A particle in a polyomino of 21 squares

· · A B · · ·
· C D E F · ·
· G H I J K L
· M N O P Q R
S T U · · · ·

A to U are unit squares. Bound the lowest eigenvalue λ of the continuum −∇² in the lettered region, with ψ = 0 on its walls. Which shared edges matter most to the lower bound?

Bounds are rounded outwards (lower ones down, upper ones up). Gaps and losses come from the printed bounds.

Enlarging the region lowers λ, so the enclosing 7×5 box gives λ ≥ π²(1/49 + 1/25) ≥ 0.5962. Rounding it into a disc of the same area 21 also lowers it (Faber–Krahn), so λ ≥ 2.4048²π/21 ≥ 0.8651. Along a wall-to-wall chord of length ℓ, the kinetic energy is at least π²/ℓ² per unit probability. Summed over the axis-parallel chords through a point, 1/ℓ² is 1/36 + 1/25 = 61/900 in H and N; 1/36 + 1/16 = 13/144 in G, I, M and O; 1/25 + 1/16 = 41/400 in D; 1/16 + 1/16 = 1/8 in C and E; 1/36 + 1/9 = 5/36 in J and P; 1/25 + 1/9 = 34/225 in U; and no less in A, B, F, K, L, Q, R, S and T. So λ ≥ 61π²/900 ≥ 0.6689.

The inscribed 4×3 rectangle CDEFGHIJMNOP gives λ ≤ 25π²/144 ≤ 1.714. A better trial state mixes the normalized ground states of four rectangles, each extended by zero: u₁ on CDEFGHIJMNOP (4×3, level 1.714), u₂ on GHIJKLMNOPQR (6×2, level 2.742), u₃ on ABDEHINO (2×4, level 3.085) and u₄ on CDGHMNTU (2×4, level 3.085). Where they overlap, (∫uᵢuⱼ, ∫∇uᵢ·∇uⱼ) is (0.656, 0.900) for u₁u₂; (0.756, 0.934) for u₁u₃; (0.534, 0.660) for u₁u₄; (0.372, 0.332) for u₂u₃; (0.303, 0.271) for u₂u₄; (0.240, −0.533) for u₃u₄. These are rounded to the safe side, and ψ = 5u₁ + u₂ + 2u₃ + 2u₄ has ∫ψ² ≥ 70.98 and ∫|∇ψ|² ≤ 109.3, so λ ≤ 1.540.

Hersch's method gives each shared edge its own number p, and adds p∫ψ² over that edge to the energy on one side and −p∫ψ² on the other, which changes nothing in total. Each square then separates into intervals with these Robin coefficients at their ends (∞ at walls), and λ is at least the lowest square's level. The table gives each interval's two coefficients and its ground state, with rounded constants and coordinates measured within the square, and adds up the exact levels, each rounded down.

square | x ends: ground state | y ends: ground state | level ≥
A | (∞, −0.06): sin(1.53x) | (−1.34, ∞): sinh(1.05(1−y)) | 2.345 − 1.093 = 1.252
B | (0.06, ∞): sin(1.61(1−x)) | (−1.41, ∞): sinh(1.16(1−y)) | 2.585 − 1.336 = 1.249
C | (∞, −1.17): sinh(0.726x) | (−0.32, ∞): sin(1.34(1−y)) | −0.528 + 1.783 = 1.255
D | (1.17, −0.06): cos(0.865x − 0.93) | (−0.29, 1.34): sin(0.697(1−y) + 0.48) | 0.748 + 0.485 = 1.233
E | (0.06, 0.9): cos(0.871x − 0.069) | (−0.31, 1.41): sin(0.693(1−y) + 0.46) | 0.758 + 0.480 = 1.238
F | (−0.9, ∞): sin(0.542(1−x)) | (−0.66, ∞): sin(0.976(1−y)) | 0.294 + 0.953 = 1.247
G | (∞, −0.77): sin(0.812x) | (0.29, 0.32): cos(0.762y − 0.36) | 0.659 + 0.580 = 1.239
H | (0.77, −0.02): cos(0.763x − 0.79) | (0.41, 0.29): cos(0.811y − 0.47) | 0.582 + 0.658 = 1.240
I | (0.02, 0.51): cos(0.676x − 0.030) | (0.54, 0.31): cos(0.885y − 0.55) | 0.456 + 0.783 = 1.239
J | (−0.51, 1.39): sin(0.363(1−x) + 0.26) | (0.56, 0.66): cos(1.05y − 0.49) | 0.132 + 1.103 = 1.235
K | (−1.39, 1.33): cosh(1.39(1−x) + 1.9) | (0.4, ∞): sin(1.79(1−y)) | −1.944 + 3.206 = 1.262
L | (−1.33, ∞): sinh(1.03(1−x)) | (−0.08, ∞): sin(1.52(1−y)) | −1.058 + 2.304 = 1.246
M | (∞, −0.62): sin(1.03x) | (0.7, −0.29): sin(0.426y + 0.55) | 1.057 + 0.181 = 1.238
N | (0.62, 0.31): cos(0.919x − 0.59) | (1.65, −0.41): sin(0.629y + 0.36) | 0.844 + 0.395 = 1.239
O | (−0.31, 0.41): sinh(0.162(1−x) + 0.42) | (∞, −0.54): sin(1.12y) | −0.027 + 1.259 = 1.232
P | (−0.41, 0.76): sin(0.185(1−x) + 0.24) | (∞, −0.56): sin(1.10y) | 0.034 + 1.209 = 1.243
Q | (−0.76, 1.42): sinh(0.587(1−x) + 0.44) | (∞, −0.4): sin(1.26y) | −0.345 + 1.598 = 1.253
R | (−1.42, ∞): sinh(1.17(1−x)) | (∞, 0.08): sin(1.62y) | −1.371 + 2.624 = 1.253
S | (∞, −2.95): sinh(2.93x) | (∞, ∞): sin(πy) | −8.605 + 9.869 = 1.264
T | (2.95, −0.56): sin(0.637x + 0.21) | (∞, −0.7): sin(0.921y) | 0.405 + 0.847 = 1.252
U | (0.56, ∞): sin(1.86(1−x)) | (∞, −1.65): sinh(1.49y) | 3.470 − 2.223 = 1.247

Hence λ ≥ 1.232, set by O. Subdividing tightens this. Each row below uses the optimal p on its grid for the lower bound, and Rayleigh–Ritz with piecewise biquadratic functions for the upper one. Graded parts grow as 1:3:5:… from both ends.

parts per side | numbers p | functions | lower | upper | gap/upper | time
1 | 30 | 61 | 1.239 | 1.336 | 7.3% | 10 ms
2 equal | 144 | 289 | 1.277 | 1.326 | 3.7% | 20 ms
4 equal | 624 | 1249 | 1.299 | 1.322 | 1.7% | 60 ms
8 equal | 2592 | 5185 | 1.3106 | 1.3202 | 0.73% | 0.3 s
8 graded | 2592 | 5185 | 1.3142 | 1.3194 | 0.39% | 0.3 s
16 graded | 10560 | 21121 | 1.3177 | 1.3193 | 0.12% | 1.4 s

The certificate's 1.232 closes 81% of the gap between Faber–Krahn's 0.8651 and the upper bound 1.3193.

The undivided squares give 1.239 with optimal p. Here one edge at a time is held at p = 0, a plain Neumann cut, and the others are re-optimized.

edge | size of its best p | λ ≥ | loss
B–E | 1.41 | 1.137 | 0.102
N–U | 1.66 | 1.149 | 0.090
A–D | 1.35 | 1.151 | 0.088
C–D | 1.18 | 1.155 | 0.084
G–H | 0.77 | 1.156 | 0.083
E–F | 0.90 | 1.170 | 0.069
J–K | 1.40 | 1.173 | 0.066
I–O | 0.54 | 1.178 | 0.061
I–J | 0.51 | 1.185 | 0.054
H–N | 0.41 | 1.201 | 0.038
F–J | 0.66 | 1.203 | 0.036
M–N | 0.62 | 1.207 | 0.032
J–P | 0.56 | 1.211 | 0.028
E–I | 0.30 | 1.213 | 0.026

No other edge costs more than the last row. The largest p, 2.95 at S–T, isn't the most needed: its two squares hold 0.4% of the best trial state, and those of B–E hold 12%.